Searching for the best lower bound from a fixed number of operators: one C=C bond and one C–H σ bond of the molecule OC=C=CCl with its C4–H8 bond stretched to 2.25 Å

The molecule C₃H₃ClO (SMILES OC=C=CCl, with its heavy atoms numbered from the left), with its C4–H8 bond stretched from 1.08 to 2.25 Å. Bond lengths in Å: C3–C4 1.29. We keep 6 electrons in 6 atom-centred combinations of RHF/6-31G* orbitals, and freeze the other 40. They are 1 = sp(C3→C4), 2 = sp(C4→C3), 3 = sp(C4→H8), 4 = s(H8), 5 = p(C3), 6 = p(C4).

Let a_p and b_p remove an up and a down electron from orbital p, and E_pq = a_p†a_q + b_p†b_q. Then H = Σ h_pq E_pq + ½ Σ (pq|rs) (E_pq E_rs − δ_qr E_ps) is defined by these rounded integrals, with h_pq = h_qp and (pq|rs) = (qp|rs) = (rs|pq). Any others are set to zero. That can drop small repulsion integrals, apart from their mean field, which we add to h. With that and the rounding, this H is only a model of the active space. Energies are in millihartree.
h11 = −2595, h22 = −2786, h33 = −2472, h44 = −1582, h55 = −2203, h66 = −2473, h12 = −697, h13 = 65, h14 = −14, h15 = −5, h16 = 2, h23 = −86, h24 = −9, h25 = 2, h26 = 1, h34 = −49, h35 = −1, h36 = 2, h56 = −151
(11|11) = 864, (11|22) = 580, (11|33) = 379, (11|44) = 204, (11|55) = 640, (11|66) = 427, (22|22) = 869, (22|33) = 565, (22|44) = 233, (22|55) = 426, (22|66) = 640, (33|33) = 641, (33|44) = 287, (33|55) = 304, (33|66) = 538, (44|44) = 590, (44|55) = 182, (44|66) = 235, (55|55) = 622, (55|66) = 346, (66|66) = 617
(12|12) = 15, (13|13) = 14, (14|14) = 4, (15|15) = 89, (16|16) = 4, (23|23) = 45, (25|25) = 4, (26|26) = 88, (34|34) = 6, (35|35) = 2, (36|36) = 50, (56|56) = 6
(11|12) = 13, (11|13) = −61, (11|14) = −10, (11|23) = −5, (11|24) = 6, (11|34) = −13, (11|56) = −3, (22|12) = 15, (22|13) = −13, (22|14) = −4, (22|23) = −6, (22|24) = 8, (22|34) = −22, (22|56) = −2, (33|12) = −12, (33|13) = 29, (33|14) = 2, (33|23) = 21, (33|34) = −8, (33|56) = −15, (44|12) = −2, (44|13) = 11, (44|14) = 2, (44|23) = 8, (44|24) = −4, (44|34) = −2, (44|56) = −3, (55|12) = −2, (55|13) = −42, (55|14) = −7, (55|24) = 5, (55|34) = −11, (55|56) = −9, (66|12) = −2, (66|13) = 9, (66|23) = 4, (66|24) = 5, (66|34) = −14, (66|56) = −10
(12|13) = −5, (12|56) = 7, (13|23) = −2, (13|56) = −2, (14|23) = 4, (15|16) = 8, (15|25) = 6, (15|26) = 28, (15|35) = −10, (15|36) = 7, (15|45) = −2, (16|25) = 3, (16|26) = 6, (16|35) = −2, (16|36) = 5, (23|24) = −5, (25|26) = 9, (25|36) = 2, (26|35) = −6, (26|36) = 32, (26|46) = 3, (35|36) = −6

E₀ is the lowest energy of this finite-basis H for 6 electrons with total spin 0. ⟨H⟩ is linear in the moments γ_pq = ⟨E_pq⟩ and Γ(pq|rs) = ⟨E_pq E_rs⟩ − δ_qr γ_ps, the spin-free one- and two-electron reduced density matrices (RDMs). As H is real, we can take the state to be real, with γ_pq = γ_qp and Γ(pq|rs) = Γ(rs|pq) = Γ(qp|sr). Minimizing ⟨H⟩ over all values of the moments that meet a chosen set of necessary conditions is a semidefinite program, and gives a lower bound (the variational 2-RDM method, or bootstrap).

Our operators are the excitations E_pq, the triplet excitations M_pq = √6 b_p†a_q, the singlet pairs S_pq = b_q a_p + b_p a_q, the triplet pairs T_pq = √6 a_q a_p, the hole pairs S† and T†, and c_p = √2 a_p and c†. The square roots only clear fractions. Averaging a state over all directions of its spin leaves γ and Γ unchanged, so we always do so, for trial states too. Then γ and Γ determine the averages of our operators' products. Normal ordering gives
⟨E_pq†E_rs⟩ = δ_pr γ_qs + Γ(qp|rs)

The N-representability conditions that we impose are:
- Sum rules, two for the number of electrons and one for the total spin: Σ γ_pp = 6, Σ_r Γ(pq|rr) = 5γ_pq and Σ_r Γ(pr|rq) = −γ_pq.
- Box bounds: 0 ≤ γ_pp ≤ 2, 0 ≤ Γ(pp|qq) ≤ 4, and any other γ is within ±1 and Γ within ±2.
- ⟨A†A⟩ ≥ 0 for each single operator A above.
- The square O†O has ⟨O†O⟩ ≥ 0 for every real combination O of the operators in a chosen basis, so that their moment matrix ⟨A†B⟩ is positive semidefinite. It has a block for each type of operator, and the constant 1 counts as type E. Complete blocks give the P (S, T), Q (S†, T†) and G (E, M) conditions.

This H is small enough to diagonalize, so we do that first. To make a trial state, we take the main kets of the exact lowest state, and optimize and round their amplitudes. This trial state, which we don't normalize, gives an upper bound. In its kets, pq creates the singlet pair a_p†b_q† + a_q†b_p†, and pp creates a_p†b_p†.
ψ = 50|12 34 56⟩ + 44|11 34 56⟩ + 43|22 34 56⟩ + 37|11 34 66⟩ + 34|12 34 66⟩ + 34|22 34 55⟩ + 32|12 34 55⟩ + 25|12 33 56⟩ + 25|22 34 66⟩ + 24|11 33 56⟩ + 24|11 34 55⟩ + 22|12 44 56⟩ + 21|22 33 55⟩ + 21|22 33 56⟩ + 21|22 44 56⟩ + 20|12 33 55⟩ + 19|11 33 66⟩ + 19|11 44 66⟩ + 19|12 44 66⟩ + 18|11 44 56⟩ + 17|11 33 55⟩ + 16|12 33 66⟩ + 15|22 44 55⟩ + 15|22 44 66⟩ + 13|12 44 55⟩ + 11|22 33 66⟩ + 9|11 44 55⟩ + 5|11 36 45⟩ + 5|12 36 45⟩ + 5|22 36 45⟩ + 3|15 26 34⟩ − 2|14 22 56⟩ − 2|14 22 66⟩
Its energy is U ≈ −9926.432, and its correlation energy, counted from the determinant of its most occupied natural orbitals, is 101. The orbitals hold 1.01, 0.99, 1.03, 0.97, 0.98 and 1.02 electrons. By the gap we mean U minus the lower bound, and by a gain or loss a rise or fall of the lower bound. We also solve with complete blocks beforehand, and use that bound and E₀ to judge our progress and decide when to stop.

We start with these operators in the basis:
Complete blocks: S, S†, T, T†
The bound is then −10129.4.

We may add 6 operators, and want the smallest gap. We first choose them greedily. At each step we look for single operators or small groups that would rule out the current minimizer, and shortlist them, mainly by cheap estimates that use ψ. We try each candidate by solving again, and keep the one that raises the bound most per operator. Those that we show or work through are picked afterwards: the winner, and a sample that favours large gains and violations. Choices are made before rounding, and ties or very near ties are broken arbitrarily. Gains, losses and computed bounds follow from the rounded gaps, so a very small gain or loss shows as zero. Moments, matrix entries, weights and other diagnostics are each rounded from unrounded values, so they can disagree in the last digits, or show as zero when small. Numbers are computed in floating point unless they are called proved. Proved bounds are rounded outwards, and the windows between them come from the printed numbers, as do percentages. By the minimizer we mean the optimal moments, taken near their analytic centre if they aren't unique.

The dual solution is a certificate: it writes ⟨H⟩ as the bound plus nonnegative terms, such as weighted squares. A term's slack is its value in ψ, so the slacks add up to the gap and show where the bound, or ψ, falls short. In a tight certificate, an operator's square can therefore have a large weight only if the operator nearly annihilates ψ. A certificate's split into squares isn't unique, so squares that we quote in different places can come from different splits. If a square averages to −v at the minimizer, forcing it up to zero should raise the bound by about kv²/2, where k is its stiffness. A new operator often gains more than that, since it allows other squares too. One extra solve gives the stiffness of every square: 1/k = gᵀ(∇²Φ)⁻¹g, where g is the gradient of that average with respect to the independent moments, and Φ = −μ Σ log det is the interior-point solver's barrier, summed over the blocks and scalar inequalities, at the central path's point with μ = gap/200.

Step 1. The gap is 203.0. We try 13 candidates, and show 12.
Terms with most slack, taking at most one from each block: the square of T15 − 0.74 T36 + 0.72 T26 − 0.58 T25 + … with weight 36 has 31; the square of T15† + 0.59 T25† + 0.53 T26† + 0.39 T16† + … with weight 45 has 22; the square of S15† + 0.9 S12† + 0.69 S11† + 0.63 S22† + … with weight 47 has 10.
(a) The minimizer has Γ(11|33) = 1.51 (1.05 in ψ), γ11 = 1.00, γ33 = 1.04, Γ(11|11) = 0.31 and Γ(33|33) = 0.24. For O = E11 − E33,
⟨O†O⟩ = [γ11 + Γ(11|11)] + [γ33 + Γ(33|33)] − 2Γ(11|33) = 1.31 + 1.28 − 3.02 = −0.43, against 0.64 in ψ.
Adding E11 and E33 would give the enlarged matrix the lowest eigenvalue −0.21, whose eigenvector's square has stiffness 240, which suggests a gain of 5.3. They gain 8.7.
(b) The minimizer has Γ(44|55) = 0.37 (0.93 in ψ) and Γ(33|55) = 1.58 (1.03 in ψ). For A = E55, B = E22, C = E33 and D = E44,
⟨A†A⟩ = γ55 + Γ(55|55) = 1.17
⟨A†B⟩ = Γ(22|55) = 1.44, ⟨B†B⟩ = γ22 + Γ(22|22) = 1.30
⟨A†C⟩ = Γ(33|55) = 1.58, ⟨B†C⟩ = Γ(22|33) = 0.59, ⟨C†C⟩ = γ33 + Γ(33|33) = 1.27
⟨A†D⟩ = Γ(44|55) = 0.37, ⟨B†D⟩ = Γ(22|44) = 1.40, ⟨C†D⟩ = Γ(33|44) = 0.80, ⟨D†D⟩ = γ44 + Γ(44|44) = 1.13
So O = A − 0.9B − 0.7C + 0.7D has ⟨O†O⟩ = −2.7, against 0.94 in ψ.
Adding E22, E33, E44 and E55 would give eigenvalue −1.0 and stiffness 220, so we expect 110. They gain 86.0.
(c) The minimizer has Γ(44|66) = 1.55 (1.01 in ψ), γ44 = 0.96, γ66 = 1.02, Γ(44|44) = 0.16 and Γ(66|66) = 0.22. For O = E44 − E66,
⟨O†O⟩ = [γ44 + Γ(44|44)] + [γ66 + Γ(66|66)] − 2Γ(44|66) = 1.12 + 1.24 − 3.10 = −0.74, against 0.52 in ψ.
Adding E44 and E66 would give eigenvalue −0.37 and stiffness 220, so we expect 15. They gain 21.6.
Gains from other candidates: E11, E33 and E55 → 59.6; E11, E44 and E66 → 59.7; E11 and E66 → 8.4; E22 and E44 → 5.6; E22 and E55 → 12.4; M13 and M23 → 0.5; M14, M24, M31 and M32 → 0.7; M31 and M32 → 0.6; M51 and M52 → 0.3.
We keep E22, E33, E44 and E55. To see why E55 and E22 go together, note that E55|12 34 56⟩ = E22|12 34 56⟩. So this ket of ψ is annihilated by E55 − E22. Its square averages to 0.69 in ψ, against 1.3 for E55 alone. The new certificate has E22 in the square of E55 − 0.93 E22 − 0.46 E33 + 0.44 E44, with weight 70.

Step 2. The gap is 117.0. We try 29 candidates, and show 12.
Slack in each block or other part of the certificate, leaving out any that rounds to zero: E 52, S 19, S† 19, T 16, T† 11.
Terms with most slack: the square of E55 − 0.93 E22 − 0.46 E33 + 0.44 E44 with weight 70 has 52.
(a) The minimizer has Γ(22|55) = 1.21 (1.02 in ψ). For A = E55, B = E22 and C = E56,
⟨A†A⟩ = γ55 + Γ(55|55) = 1.27
⟨A†B⟩ = Γ(22|55) = 1.21, ⟨B†B⟩ = γ22 + Γ(22|22) = 1.34
⟨A†C⟩ = γ56 + Γ(55|56) = 1.39, ⟨B†C⟩ = Γ(22|56) = 0.92, ⟨C†C⟩ = γ66 + Γ(56|65) = 1.71
So O = A − 0.5B − 0.5C has ⟨O†O⟩ = −0.11, against 0.13 in ψ.
Adding E56 would give eigenvalue −0.12 and stiffness 4100, so we expect 30. It gains 20.7.
(b) The minimizer has Γ(22|55) = 1.21 (1.02 in ψ). For A = E22, B = E55, C = E21 and D = E33,
⟨A†A⟩ = γ22 + Γ(22|22) = 1.34
⟨A†B⟩ = Γ(22|55) = 1.21, ⟨B†B⟩ = γ55 + Γ(55|55) = 1.27
⟨A†C⟩ = γ12 + Γ(12|22) = 1.43, ⟨B†C⟩ = Γ(12|55) = 0.94, ⟨C†C⟩ = γ11 + Γ(12|21) = 1.66
⟨A†D⟩ = Γ(22|33) = 0.92, ⟨B†D⟩ = Γ(33|55) = 1.12, ⟨C†D⟩ = Γ(12|33) = 1.00, ⟨D†D⟩ = γ33 + Γ(33|33) = 1.33
So O = A − 0.8B − 0.6C + 0.4D has ⟨O†O⟩ = −0.25, against 0.21 in ψ.
Adding E21 would give eigenvalue −0.13 and stiffness 4900, so we expect 41. It gains 26.4.
Gains from other candidates: E11 and E12 → 35.6; E12 → 21.7; E13 → 2.5; E24 → 2.0; E31 → 2.6; E65 → 16.0; E65 and E66 → 28.0; E66 → 0.8; M33 and M44 → 2.5; M34 and M44 → 2.7.
We keep E21, which moves an electron from sp(C3→C4) to sp(C4→C3). The operator E21 − E22 takes an electron from the antibonding combination of sp(C3→C4) and sp(C4→C3), φ1 − φ2 (where φ_p is orbital p), which holds only 0.013 electrons. So its square averages to only 0.037 in ψ, against 1.6 for E21 alone. The new certificate has E21 in the square of E22 − 0.69 E55 − 0.54 E21 + 0.32 E33 + …, with weight 148.

Step 3. The gap is 90.6. We try 24 candidates, and show 8.
The off-diagonal moments that lower the minimizer's energy most, relative to ψ, are Γ(13|55) = 0.11 (−0.01 in ψ; coefficient −84 in ⟨H⟩, counting every term with this moment), γ23 = 0.06 (0.01 in ψ; coefficient −172 in ⟨H⟩), Γ(23|32) = −0.66 (−0.50 in ψ; coefficient 45 in ⟨H⟩) and γ34 = 0.86 (0.81 in ψ; coefficient −98 in ⟨H⟩).
The minimizer has Γ(33|55) = 1.23 (1.03 in ψ) and Γ(55|55) = 0.25 (0.33 in ψ). For A = E55, B = E33 and C = E56,
⟨A†A⟩ = γ55 + Γ(55|55) = 1.24
⟨A†B⟩ = Γ(33|55) = 1.23, ⟨B†B⟩ = γ33 + Γ(33|33) = 1.29
⟨A†C⟩ = γ56 + Γ(55|56) = 1.33, ⟨B†C⟩ = Γ(33|56) = 0.93, ⟨C†C⟩ = γ66 + Γ(56|65) = 1.71
So O = A − 0.6B − 0.4C has ⟨O†O⟩ = −0.12, against 0.14 in ψ.
Adding E56 would give eigenvalue −0.12 and stiffness 860, so we expect 6.2. It gains 18.7.
Other candidates:
add | lowest eigenvector of the enlarged matrix | eigenvalue −v | eigenvector's square in ψ | k | kv²/2 | gain
E12 | 0.7 E22 − 0.5 E55 − 0.4 E44 + 0.3 E12 + … | −0.066 | 0.090 | 2900 | 6.3 | 11.4
E13 | 0.7 E22 − 0.5 E55 − 0.4 E21 + 0.2 E13 + … | −0.023 | 0.13 | 5900 | 1.6 | 3.4
E23 | 0.8 E22 − 0.4 E21 − 0.4 E55 − 0.1 E23 + … | −0.0031 | 0.077 | 19000 | 0.1 | 0.4
E31 | 0.7 E22 − 0.6 E55 − 0.3 E21 + 0.2 E31 + … | −0.016 | 0.15 | 7700 | 1.0 | 2.3
E43 | 0.6 E33 − 0.5 E55 − 0.5 E44 + 0.4 E43 + … | −0.14 | 0.16 | 330 | 3.2 | 4.3
E65 | 0.7 E33 − 0.7 E55 − 0.3 E65 + 0.1 E21 + … | −0.070 | 0.12 | 620 | 1.5 | 3.5
E66 | 0.5 E44 − 0.5 E66 + 0.5 E55 − 0.4 E22 + … | −0.14 | 0.40 | 280 | 2.7 | 7.0
We keep E56, which moves an electron from p(C4) to p(C3). The operator E56 − E55 takes an electron from the antibonding combination of p(C4) and p(C3), φ6 − φ5, which holds only 0.06 electrons. So its square averages to only 0.18 in ψ, against 1.7 for E56 alone. The new certificate has E56 in the square of E22 − 0.95 E55 − 0.51 E21 + 0.38 E56 + …, with weight 148, and its cross terms with E56 supply −106 of the coefficient −302 of γ56 in ⟨H⟩.

With 6 operators added, the bound is −9998.3 and the gap is 71.9.

Later choices can make earlier ones redundant, so we next try swaps. We take out each of the added operators in turn, try up to 20 likely others in its place, and list the best of them. For up to seven rounds we make the best swap, unless it gains very little. After the first round, a table may show only the best swap and a random sample of the others.

Swap 1. The gap is 71.9.
Terms with most slack: the square of E22 − 0.95 E55 − 0.51 E21 + 0.38 E56 + … with weight 148 has 18; the square of S12† + 0.92 S11† + 0.53 S22† + 0.32 S56† + … with weight 48 has 6; the square of T26 − 0.8 T25 − 0.79 T36 − 0.63 T16 + … with weight 23 has 6.
take out | gap without it | put in | gap then
E21 | 96.3 | E12 | 85.6
E22 | 165.6 | E11 | 125.9
E33 | 93.2 | E12 | 71.6
E44 | 86.1 | E66 | 76.2
E55 | 176.5 | E66 | 129.7
E56 | 90.6 | E12 | 79.2
These swaps would gain very little, if anything, so we stop.

A greedy search favours the blocks that it has already opened. So for each block that lacks more than 6 operators at the start, we also try filling it first, and using the others only once it stops gaining. In both stages we undo any last steps that gain little per operator. These are the operators picked, with the gap after each:
Block E first: we end with the same operators as the greedy search.
Block M first: we find no operator or small group in it that is worth adding.
We also try a beam search, with a tighter shortlist. It extends each basis by only its most promising candidates, and keeps the best four such bases of each size, counting those with equal gaps as one. It picks these, with the gap after each: E33 and E55 → 181.2; E22 → 137.6; E21 → 98.8; E65 and E66 → 68.4.

We can also work downwards, by completing blocks and then repeatedly dropping the new operators that the certificate needs least, until few enough are left:
blocks completed | new operators | gap with them all | left after pruning | gap
E | 37 | 16.29 | E11, E12, E22, E33, E55, E65 | 73.7
all | 85 | 10.84 | E11, E12, E33, E55, E65, E66 | 57.3
We also try completing block M, but even that doesn't beat the greedy choice, so we don't prune it.

The best choice that we kept is E11, E12, E33, E55, E65 and E66, with a gap of 57.3 against the greedy 71.9. It has 2 operators in common with the greedy choice.

Completing every block, which gives all of P, Q and G, would leave a gap of 10.84. Adding the T1 and T2 conditions as well, ⟨O†O + OO†⟩ ≥ 0 for every cubic O, would leave 4.74.

The sum-of-squares certificate for the conditions that we chose, rounded to rational numbers and verified in exact arithmetic, proves E₀ ≥ −9983.8. These are some of its main squares:
weight | operator | slack
176 | E11 − 0.68 E66 − 0.63 E12 + 0.38 E65 + … | 17
113 | S16 − 0.97 S26 − 0.44 S15 + 0.14 S25 + … | 1
100 | T16 − 0.67 T26 − 0.43 T15 + 0.16 T36 + … | 4
76 | S22 − 0.74 S12 + 0.13 S66 − 0.1 S13 + … | 4
57 | S12† + 0.72 S22† + 0.68 S11† − 0.22 S13† + … | 5
45 | T23 − 0.99 T13 + … | 2
The operator E11 − E12 takes an electron from the antibonding combination of sp(C3→C4) and sp(C4→C3), φ1 − φ2, which holds only 0.013 electrons. So its square averages to only 0.034 in ψ, against 1.5 for E11 alone.

With the trial state, we have proved −9983.8 ≤ E₀ ≤ −9926.4, a window of 57.4, or 57% of ψ's correlation energy. Our earlier diagonalization gave E₀ ≈ −9931.0, so the lower bound is off by 52.8 and the upper by 4.6.